Entropy of a four-state model with exclusions up to second neighbours on the square lattice

Each site of the infinite square lattice is in one of the states a, b, c, d. Nearest neighbours may not form the pairs ad, bc or dd, and diagonal neighbours may not form the pairs aa, ac, bb or cd, in either order. All allowed configurations have weight 1. Bound κ = lim Z^(1/N), where Z sums these weights on a rectangle of N sites with free boundaries. The entropy per site is ln κ.

Bounds are rounded outwards (lower ones down, upper ones up). Gaps and percentages come from the printed numbers.

Let λₙ and μₙ be the growth factors of Z per row on an open strip and on a cylinder, with rows of n sites. Building Z column by column instead uses a matrix S that is symmetric, because the weights are mirror symmetric. Rayleigh's principle for S, with half of a strip as trial vector, gives κ^(n−m) ≥ λₙ/λₘ for odd m < n, and tr Sⁿ gives κⁿ ≤ μₙ for even n (Calkin–Wilf).

Each growth factor is the top eigenvalue of a transfer matrix T. Rows equivalent under spatial symmetry form one class, as do those joined by a slash, which continue alike. Entry (i, j) sums the weights of all rows of class j that can follow one of class i. Rows that are forbidden, or that nothing can follow, are left out.

Strip of 1, on a, b, c, d: T = [1 1 1 0; 1 1 0 1; 1 0 1 1; 0 1 1 0] has the characteristic factor x³ − 2x² − 3x + 2, so λ₁ ≈ 2.8136.
Strip of 2, on aa, ab, ac, bb, bd, cc, cd: T = [0 0 0 1 0 0 0; 0 1 0 0 0 0 1; 0 0 0 0 1 0 1; 1 0 0 0 0 0 0; 0 0 1 0 0 0 1; 0 0 0 0 0 1 0; 0 1 1 0 1 0 1] has the characteristic factor x² − 2x − 2, so λ₂ = 1 + √3 ≈ 2.7321. Closing it changes nothing, so μ₂ = λ₂.
Strip of 3, on aaa, aac, aba, abd, aca/acd, bab, bac, bbb, bbd, bdb/bdc, cac, ccc, cdc, dbd, dcd: T = [0 0 0 0 0 0 0 1 0 0 0 0 0 0 0; 0 0 0 0 0 0 0 0 1 0 0 0 0 0 0; 0 0 1 0 0 0 0 0 0 0 0 0 1 0 0; 0 0 0 0 0 0 0 0 0 0 0 0 1 0 0; 0 0 0 0 0 0 0 0 0 3 0 0 1 0 0; 0 0 0 0 0 1 0 0 0 0 0 0 0 0 1; 0 0 0 0 0 0 0 0 0 0 0 0 0 0 1; 1 0 0 0 0 0 0 0 0 0 0 0 0 0 0; 0 1 0 0 0 0 0 0 0 0 0 0 0 0 0; 0 0 0 0 3 0 0 0 0 0 0 0 0 0 1; 0 0 0 0 0 0 0 0 0 0 0 0 0 1 1; 0 0 0 0 0 0 0 0 0 0 0 1 0 0 0; 0 0 1 2 3 0 0 0 0 0 0 0 0 1 1; 0 0 0 0 0 0 0 0 0 0 1 0 1 0 0; 0 0 0 0 0 1 2 0 0 3 1 0 1 0 0] has the characteristic factor x⁴ − 5x³ + 14x − 6, so λ₃ ≈ 4.3260.
Cylinder of 3, on aaa, aac, bbb, bbd, ccc: T = [0 0 1 0 0; 0 0 0 1 0; 1 0 0 0 0; 0 1 0 0 0; 0 0 0 0 1], so μ₃ = 1.
Cylinder of 4, on aaaa, aaac, abab, abac/abdb/abdc, acac/acdc, bbbb, bbbd, bdbd/bdcd, cccc, cdcd: T = [0 0 0 0 0 1 0 0 0 0; 0 0 0 0 0 0 1 0 0 0; 0 0 1 0 0 0 0 0 0 1; 0 0 0 0 0 0 0 0 0 1; 0 0 0 0 0 0 0 3 0 1; 1 0 0 0 0 0 0 0 0 0; 0 1 0 0 0 0 0 0 0 0; 0 0 0 0 3 0 0 0 0 1; 0 0 0 0 0 0 0 0 1 0; 0 0 1 8 3 0 0 3 0 1] has the characteristic factor x⁴ − 5x³ − 8x² + 38x − 24, so μ₄ ≈ 5.3206.

Each eigenvalue lies between a Rayleigh quotient and the largest ratio (Tv)ᵢ/vᵢ of a positive vector (Collatz–Wielandt), and what follows uses those enclosures unrounded, or the exact values. The table takes the best m, and gives the least gap so far in ln κ over the entropy, Δ ≈ 0.407 per site. The time at n = 5 includes finding μ₅.
n | m | κ ≥ | κ ≤ | gap/Δ | time
2 | 1 | 0.9710 | 1.6529 | 131% | <0.01 s
3 | 1 | 1.2399 | – | 71% | <0.01 s
4 | 3 | 1.4253 | 1.5188 | 16% | <0.01 s
5 | 3 | 1.4851 | – | 5.5% | 0.02 s
6 | 3 | 1.4822 | 1.5059 | 3.4% | 0.04 s
7 | 5 | 1.4976 | – | 1.4% | 0.05 s
8 | 5 | 1.4963 | 1.5037 | 1.0% | 1 s
9 | 7 | 1.5011 | – | 0.43% | 1 s

Parity matters here: λ₃/λ₂ = 1.583 exceeds κ and μ₃^(1/3) = 1.000 is below κ. The trial vector may also weight the states a, b, c, d along each side of the strip: (5, 1, 2, 20) lifts λ₂/λ₁ from 0.9710 to 1.3433, and (1, 1, 2, 2) lifts √(λ₅/λ₃) from 1.4851 to 1.5017.

Altogether 1.5017 ≤ κ ≤ 1.5037, so 0.4065 ≤ ln κ ≤ 0.4080. Averaging each interaction independently, like Pauling, gives κ ≈ 4 × (11/16)² × 25/64 = 0.73853, whose logarithm lies 174% of Δ below the lower bound.